Two qubits with YY coupling, and two modes with transverse coupling

With Pauli matrices X, Y, Z and untruncated oscillators a and b, in units of a's quantum,
H = 0.25(Z₁ + Z₂) + 0.5Y₁Y₂ + a†a + b†b + (0.3X₁ + 0.15X₂)(a + a†) + 0.5X₂(b + b†).
Bound the ground energy E from below, by sums of squares and by constraints on the ground state's moments.

Bounds are rounded outwards (lower ones down, upper ones up). Gaps and percentages come from the printed numbers, unless stated otherwise.

H is real and commutes with Z₁Z₂(−1)^(a†a + b†b). A Ritz state with up to 8 quanta gives E ≤ −0.93482941, which is S ≈ 0.228 below the uncoupled level at −0.707. Dropping the squares A†A with A = 0.3X₁ + 0.15X₂ + a and A†A with A = 0.5X₂ + b leaves −0.3625 + 0.25(Z₁ + Z₂) − 0.09X₁X₂ + 0.5Y₁Y₂, so E ≥ −1.1359, a gap of 0.88 S.

Any other squares A†A may be dropped too, if what remains acts on the qubits alone. Letting A combine a, a†, b, b† and qubit operators of the same symmetry gives −0.9555, closing 90% of that gap. Further terms in A, the best pair first, with the runners-up in brackets:
Z₁Z₂b and Z₁Z₂b†: −0.9422, 96% closed (in their place, the pair with Z₂b would reach about −0.9434 and that with Y₁Y₂b −0.9443).
Z₁a and Z₁a†: −0.9382, 98% closed (in their place, the pair with Y₁Y₂a would reach about −0.9384 and that with Z₁Z₂a −0.9386).
Z₁Z₂a and Z₁Z₂a†: −0.9370, 99% closed (in their place, the pair with Y₁Y₂a would reach about −0.9371 and that with Z₂a −0.9373).

Pruned and rounded, such a certificate is H = R + Σ Qᵢⱼvᵢ†vⱼ, with Q positive semidefinite and given by its lower triangle:
v = (X₁, iY₁, X₂, iY₂, iY₁Z₂, a, a†, b, b†),
Q = [0.146; −0.062, 0.041; 0.066, −0.062, 0.306; −0.087, 0.056, −0.121, 0.099; 0.092, −0.06, 0.127, −0.103, 0.11; 0.25, −0.035, 0.098, −0.057, 0.06, 0.962; 0.05, −0.035, 0.052, −0.057, 0.06, 0, 0.038; −0.05, −0.035, 0.441, −0.062, 0.065, −0.039, 0, 0.956; 0.05, −0.035, 0.059, −0.062, 0.065, 0, 0.039, 0, 0.044].
Expanding reproduces H's terms with oscillators, for example:
X₁a: 0.25 + 0.05 = 0.3
X₂a: 0.098 + 0.052 = 0.15
X₂b: 0.441 + 0.059 = 0.5
a†a: 0.962 + 0.038 = 1
b†b: 0.956 + 0.044 = 1
iY₁a: 0.035 − 0.035 = 0
iY₂a: 0.057 − 0.057 = 0
X₁b: −0.05 + 0.05 = 0
iY₁b: 0.035 − 0.035 = 0
iY₂b: 0.062 − 0.062 = 0
What remains is R = −0.784 + 0.126Z₁ + 0.128Z₂ − 0.132X₁X₂ + 0.134Y₁Y₂ + 0.184Z₁Z₂, whose lowest eigenvalue gives E ≥ −0.971. This short version closes 82% of the first gap.

Allowing every A that is linear in the oscillators is the same as minimizing ⟨H⟩ over moments of degree 2 with all ⟨A†A⟩ ≥ 0, and gives −0.9362. An eigenstate also has ⟨[H, O]⟩ = 0, which that optimum violates. Of the most violated cases, these four gain most, with shares from unrounded bounds:
[H, X₁X₂b²] = −X₁b − 2X₁X₂b² + 0.5i(X₁Y₂b² + Y₁X₂b²) has the mean 0.027. Imposed alone, it closes 10% of what is left.
[H, Z₁X₂b] = −0.5Z₁ − Z₁X₂b + 0.5iZ₁Y₂b − 0.6i(Y₁X₂ab + Y₁X₂a†b) has the mean −0.012. Imposed alone, it closes 7.6% of what is left.
[H, X₂b] = −0.5 − X₂b + 0.5iY₂b − iY₁Z₂b has the mean 0.0097. Imposed alone, it closes 4.2% of what is left.
[H, iY₂b] = −0.5Z₂ + 0.5X₂b − iY₂b − 0.3(Z₂ab + Z₂a†b) − Z₂b² − Z₂b†b has the mean 0.013. Imposed alone, it closes 3.2% of what is left.
A ground state has ⟨O†[H, O]⟩ ≥ 0 as well, since O cannot lower its energy. The cases that limit the fourth moments are
O = a²: ⟨0.6X₁a†²a + 0.3X₂a†²a + 2a†²a²⟩ ≤ 0.
O = ab: ⟨0.5X₂a†b†a + 0.3X₁a†b†b + 0.15X₂a†b†b + 2a†b†ab⟩ ≤ 0.
O = b²: ⟨X₂b†²b + 2b†²b²⟩ ≤ 0.

In the table O runs over the products whose commutator fits the degree, and ⟨Oᵢ†[H, Oⱼ]⟩ is a positive matrix.
constraints | moments | lower bound | gap/S | time
degree 2: squares | 65 | −0.9362 | 0.0060 | 10 ms
and [H, O] | 65 | −0.93514 | 0.0014 | 10 ms
and O†[H, O] | 65 | −0.93504 | 9.2e-4 | 30 ms
degree 4: squares alone | 291 | −0.9362 | 0.0060 | 0.2 s
and O†[H, O] for O = a², ab, b² | 291 | −0.9348366 | 3.2e-5 | 0.1 s
and [H, O] | 291 | −0.9348308 | 6.1e-6 | 0.2 s
and O†[H, O] | 291 | −0.93482942* | 4.4e-8 | 1 s
*Proved, but the solver was too inaccurate to tell whether these constraints give more.
Squares of degree 4 alone gain nothing, as their quartic terms cannot cancel. The solver's residuals are bounded with the ground state's ‖aᵏψ‖ ≤ 0.45ᵏ and ‖bᵏψ‖ ≤ 0.5ᵏ, which follow from taking those powers for O. Maximizing ⟨H⟩ under the last row's constraints gives E ≤ −0.9348294 with no trial state.

With ⟨H⟩ held below the Ritz bound, the sixth row encloses these moments of the equal mixture of ground states:
moment | first row's optimum (uncertified) | proved
⟨Z₁⟩ | −0.670 | [−0.6700, −0.6699]
⟨Z₂⟩ | −0.567 | [−0.5714, −0.5713]
⟨Y₁Y₂⟩ | −0.569 | [−0.5688, −0.5687]
⟨X₁a⟩ | −0.227 | [−0.2269, −0.2267]
⟨X₂a⟩ | −0.201 | [−0.1985, −0.1984]
⟨X₂b⟩ | −0.311 | [−0.3035, −0.3034]
⟨a²⟩ | 0.098 | [0.0978, 0.0979]
⟨a†a⟩ | 0.059 | [0.0587, 0.0588]
⟨b†b⟩ | 0.106 | [0.1002, 0.1003]